11 repelling beads joined by 12 springs

Classical beads a to k move in three dimensions. Each of the springs ab, bc, bg, bk, cd, ch, de, ef, ei, ej, fg, fh has the energy r²/2, and each of the 55 pairs of beads adds 1/r², r being their distance. Springs can cross. Enclose the lowest energy E₀.

Bounds are rounded outwards (lower ones down, upper ones up), the best c down, and energies in other dimensions up. Unless stated otherwise, gaps come from the printed bounds.

For any w > 0, 1/r² ≥ m(w) − wr²/2 with m = √(2w), and equality at w = 2/r⁴. Giving each pair a weight w leaves Σ m(w) plus a quadratic form in the positions, with the matrix Ω = L − L(w), where L is the springs' graph Laplacian and L(w) that of the weights. So Ω ⪰ 0 proves E₀ ≥ Σ m(w).

Equal weights. The degrees are 1, 4, 3, 2, 4, 3, 2, 2, 1, 1, 1, and det(λ − L) = λ(λ − 1)²(λ⁴ − 10λ³ + 30λ² − 30λ + 7)(λ⁴ − 12λ³ + 48λ² − 72λ + 33). Its lowest nonzero root, 0.3315, must cover the eigenvalue 11w of L(w), so w = 0.03013 (rounded down) and E₀ ≥ 13.50.

Paths. There are 12, 21, 14, 4, 4 pairs at graph distances D = 1, 2, 3, 4, 5. Try w = c/D⁴. By Cauchy–Schwarz a pair's r² is at most D times the sum of r² along a shortest path, so it loads each spring there by c/D³, shared equally among such paths. The loads, divided by c, are
bc ef: 1 + 5/8 + 5/27 + 2/64 + 2/125 = 1.8574
bg de: 1 + 4/8 + 3/27 + 2/64 + 2/125 = 1.6584
cd fg: 1 + 3/8 + 5/27 + 2/64 + 2/125 = 1.6074
ab bk ei ej: 1 + 3/8 + 3/27 + 1/64 + 2/125 = 1.5177
ch fh: 1 + 3/8 + 2/27 = 1.4491
Loads up to 1 keep Ω ⪰ 0, so c ≈ 0.5384. The unrounded c gives m ≈ 1.0377, 0.2594, 0.1153, 0.0649, 0.0415 and E₀ ≥ 19.93. Testing Ω directly allows c = 0.6566, for 22.02.

Free weights. E is convex in the Gram matrix of the beads, so its minimum in 10 dimensions is easy to find, and its unrounded distances give the best w, here rounded down.
pairs | D | r | w | m | r in 3D
ab bk ei ej | 1 | 1.364 | 0.577 | 1.07424 | 1.36–1.37
bc ef | 1 | 1.506 | 0.388 | 0.88091 | 1.51
bg de | 1 | 1.431 | 0.477 | 0.97673 | 1.43
cd fg | 1 | 1.415 | 0.499 | 0.99900 | 1.42
ch fh | 1 | 1.345 | 0.61 | 1.10454 | 1.34
ac ck fi fj | 2 | 2.522 | 0.0494 | 0.31432 | 2.52–2.54
ag di dj gk | 2 | 2.415 | 0.0587 | 0.34264 | 2.42
ak ij | 2 | 1.976 | 0.131 | 0.51186 | 1.96
bd eg | 2 | 2.692 | 0.038 | 0.27568 | 2.71
bf ce | 2 | 2.434 | 0.0569 | 0.33734 | 2.44
bh eh | 2 | 2.257 | 0.077 | 0.39243 | 2.25
cf | 2 | 1.900 | 0.153 | 0.55317 | 1.90
cg df | 2 | 1.933 | 0.143 | 0.53479 | 1.93
dh gh | 2 | 1.953 | 0.137 | 0.52345 | 1.94
ad dk gi gj | 3 | 3.664 | 0.0111 | 0.14900 | 3.46–3.90
af ci cj fk | 3 | 3.498 | 0.0133 | 0.16310 | 3.49–3.53
ah hi hj hk | 3 | 3.275 | 0.0173 | 0.18601 | 2.99–3.55
be | 3 | 3.420 | 0.0146 | 0.17088 | 3.44
dg | 3 | 2.624 | 0.0421 | 0.29017 | 2.63
ae bi bj ek | 4 | 4.447 | 0.00511 | 0.10109 | 4.28–4.66
ai aj ik jk | 5 | 5.424 | 0.00231 | 0.06797 | 4.81–5.78
Ω has the diagonal 0.132, 1.784, 1.025, 0.524, 1.784, 1.025, 0.524, 0.283, 0.132, 0.132, 0.132, and exact elimination finds only the positive pivots 0.132, 0.434, 0.530, 0.165, 0.497, 0.101, 0.004, 0.001, 0.0009, 0.0004. So E₀ ≥ 23.681. Weights of 14 digits (<0.01 s) give 23.697, and with the best of 150 descents in 3D,
23.697 ≤ E₀ ≤ 23.718.

Relative to the upper bound, the gap is 43% with equal weights, 16% with paths, 7.2% with the best c and 0.089% with free weights. The relaxed optimum spans 5 dimensions (numerically), with Σx² = 35.0, 3.55, 2.66, 1.95, 1.95 along its principal axes. The trial has Σx² = 35.8, 6.02, 3.71. Of the gap, from unrounded values, 0.5% is the quadratic form Ω, and the tangents lose 99.5%, led by the rows of ah (54.8%), ad (21.2%) and ai (13.6%). The best energies found in 1D (44.254) and in 2D (24.386) obey the same bound.